A Delsarte–Yudin test of 6 mutually unbiased bases in dimension 11 as a ground state of 1/r³ on ℂP¹⁰

N = 66 pure states of a system with 11 levels act as classical particles. Unit vectors x and y have the distance r = √(1 − |⟨x,y⟩|²). The energy E sums 1/r³ over all 2145 pairs, and E₀ is its minimum. The candidate is 6 of the 12 mutually unbiased bases that are known to exist here.

Bounds are rounded outwards (lower ones down, upper ones up). Unlike other decimals, differences from a bound (also as percentages) use its printed value.

A vector is orthogonal to the 10 others of its basis, and has squared overlap 1/11 with the 55 in other bases.

With t = |⟨x,y⟩|², a pair has f(t) = 1/(1 − t)^(3/2). The zonal polynomials of ℂP¹⁰ are P₁ = (11t − 1)/10, P₂ = (78t² − 24t + 1)/55, P₃ = (455t³ − 273t² + 39t − 1)/220, … Decimals are calculated from unrounded values, and then rounded.
t | partners n | f | P₁ | P₂ | P₃
0 | 10 | 1 | −1/10 | 1/55 | −1/220
1/11 | 55 | 1.1536897 | 0 | −13/1331 | 42/14641
So E/N = ½ Σ n f = 36.72647. The candidate's structure factors S_k = 1 + Σ n P_k are S₁ = 0, S₂ = 78/121, S₃ = 2961/2662, so it's a 1-design. Any configuration's S_k are sums of squares, and for h = Σ c_k P_k,
2E/N = 66c₀ − h(1) + Σ n (f − h) + Σ_(k≥1) c_k S_k.
A bound needs h ≤ f and c₁, c₂, … ≥ 0.

Interpolating f at its own 0, 1/11, 1/11 gives Newton coefficients 1, 1.6905871, 2.343011, and h = 1.1698262 + 1.9986477 P₁ + 1.6521231 P₂. It proves E₀/N ≥ 36.1939, and misses the candidate by (c₂S₂)/2 ≈ 0.533.

With S₁ = 0 the 65 partners have the mean t = 1/13, so Jensen's inequality suggests a tangent there. At t = 1/13, f = 1.1275691 and f′ = 1.8322998, so the tangent is h = 1.1531957 + 1.6657271 P₁. The slack f − h = (t − 1/13)² f⁽²⁾(ξ)/2 is nonnegative, like every derivative of f. Hence E₀/N ≥ (66c₀ − h(1))/2 ≈ (66 × 1.1531957 − 2.818923)/2, and
36.6459 ≤ E₀/N ≤ 36.7265.

These bounds differ by 0.0806, which is 5.3% of the 1.51 saved over random positions. Of the slack, 83.1% comes from t = 0 and 16.9% from t = 1/11. The candidate is not a ground state: numerical descent reaches a verified E/N ≤ 36.6646, which is below the candidate's E/N by 0.0619, or 77% of the gap. So 36.6459 ≤ E₀/N ≤ 36.6646.